Stability against breakup of charges (−1, −1, +2, +1, −2) of masses (3, 3, 1.5, 1, 1)

Five point charges move in continuous three-dimensional space, with H = Σ pᵢ²/2mᵢ + Σᵢ<ⱼ qᵢqⱼ/rᵢⱼ and ħ = 1. Particles 1 to 5 have charges −1, −1, +2, +1, −2 and masses 3, 3, 1.5, 1, 1. E is the bottom of the spectrum, at zero total momentum, with identical particles symmetric in space. Labels such as 13 name groups of particles. Is there a bound state, and by how much?

All bounds are rounded outwards (lower ones down, upper ones up). Percentages come from the printed numbers and, except the first trial function's, are rounded down.

By the HVZ theorem the continuum starts at the lowest breakup into two fragments. A trial energy proves binding only against lower bounds on those. A fragment with no attraction counts as 0, and a pair with attraction −g/r and ν = 1/mᵢ + 1/mⱼ has −g²/(2ν). Triples are bounded below by a verified local energy (Barta) or by their pairs, and quadruples by a splitting into triples. Upper bounds come from Gaussians or from their own breakups. Rounded outwards:
13, 23: g = 2, ν = 1, energy −2
14, 24: g = 1, ν = 4/3, energy −0.375
35: g = 4, ν = 5/3, energy −4.8
45: g = 2, ν = 2, energy −1
123: [−3.0272, −3.0226], at least 51% below its pair 13
124: [−0.4021, −0.4002], at least 6.7% below its pair 14
134, 234: [−2.0026, −2.0000], not shown to be below its pair 13
135, 235: [−4.8079, −4.8000], not shown to be below its pair 35
145, 245: [−1.0014, −1.0000], not shown to be below its pair 45
345: [−4.8067, −4.8000], not shown to be below its pair 35
1234: [−3.0861, −3.0226]
1235: [−4.9219, −4.8000]
1245: [−1.0020, −1.0000]
1345, 2345: [−5.3074, −5.1750]

The breakups, up to symmetry, are:
fragments | their charges | energy
124 + 35 | −1, 0 | [−5.2021, −5.2002]
135 + 24 | −1, 0 | [−5.1829, −5.1750]
1345 + 2 | 0, −1 | [−5.3074, −5.1750]
345 + 12 | +1, −2 | [−4.8067, −4.8000]
1235 + 4 | −2, +1 | [−4.9219, −4.8000]
123 + 45 | 0, −1 | [−4.0272, −4.0226]
1234 + 5 | +1, −2 | [−3.0861, −3.0226]
145 + 23 | −2, +1 | [−3.0014, −3.0000]
134 + 25 | +2, −3 | [−2.0026, −2.0000]
1245 + 3 | −3, +2 | [−1.0020, −1.0000]
125 + 34 | −4, +3 | 0
The threshold is in [−5.3074, −5.2002].

A first trial function is exp(−Σ aᵢⱼrᵢⱼ²), with a₁₃ = a₂₃ = 0.0076, a₁₄ = a₂₄ = 0.065, a₃₅ = 1.6, a₄₅ = 0.0023 and the rest zero. Its kinetic energy is (3/2)Σaν ≈ (3/2)(2 × 0.0076 × 1 + 2 × 0.065 × 4/3 + 1.6 × 5/3 + 0.0023 × 2) ≈ 4.29. Each ⟨1/r⟩ is √(8/(πΩ)), where Ω is the pair's resistance in a network of conductances aᵢⱼ: Ω₁₂ = 27.55, Ω₁₃ = Ω₂₃ = 64.17, Ω₁₄ = Ω₂₄ = 14.46, Ω₁₅ = Ω₂₅ = 64.63, Ω₃₄ = 62.87, Ω₃₅ = 0.6242, Ω₄₅ = 63.32. The potential energy is 0.3040 − 4 × 0.1992 − 2 × 0.4196 + 4 × 0.1985 + 2 × 0.2013 − 4 × 2.020 − 2 × 0.2005 ≈ −8.62. The total, about −4.33, is 18% short of −5.3074.

Sums of such Gaussians, symmetrized and with every aᵢⱼ locally optimized as a random search adds terms, under a growing cap on their widths, give in ball arithmetic the upper bounds U. Margins are relative, and rounded down.
Gaussians | U | margin below −5.3074 | below −5.2002 (no proof) | seconds
1 | −4.40 | −17.1% | −15.4% | 0.1
4 | −5.13 | −3.35% | −1.35% | 0.5
12 | −5.18 | −2.41% | −0.389% | 1.2
35 | −5.1993 | −2.04% | −0.0174% | 2.5
100 | −5.2001 | −2.03% | −0.00193% | 6.0
300 | −5.2077 | −1.88% | 0.144% | 31

The best U is 0.0075 below the fragments' own upper bound, but two upper bounds prove nothing. Binding stays unproved until 1345 + 2 can be shown to lie above −5.2077. A separate splitting of H into triples gives E ≥ −6.037, so the binding energy is at most 0.837.

In the last trial state (⟨1/r⟩ is rounded so as to raise the energy, and ⟨r⟩ is uncertified):
pairs | qᵢqⱼ | ⟨1/r⟩ | ⟨r⟩ | ⟨r⟩ of the pair alone
12 | +1 | 0.29460 | 4.23 | –
13, 23 | −2 | 0.38118 | 4.74 | 0.750
14, 24 | −1 | 0.55445 | 2.96 | 2.00
15, 25 | +2 | 0.34087 | 4.77 | –
34 | +2 | 0.32583 | 4.75 | –
35 | −4 | 2.3550 | 0.643 | 0.625
45 | −2 | 0.33559 | 4.76 | 1.50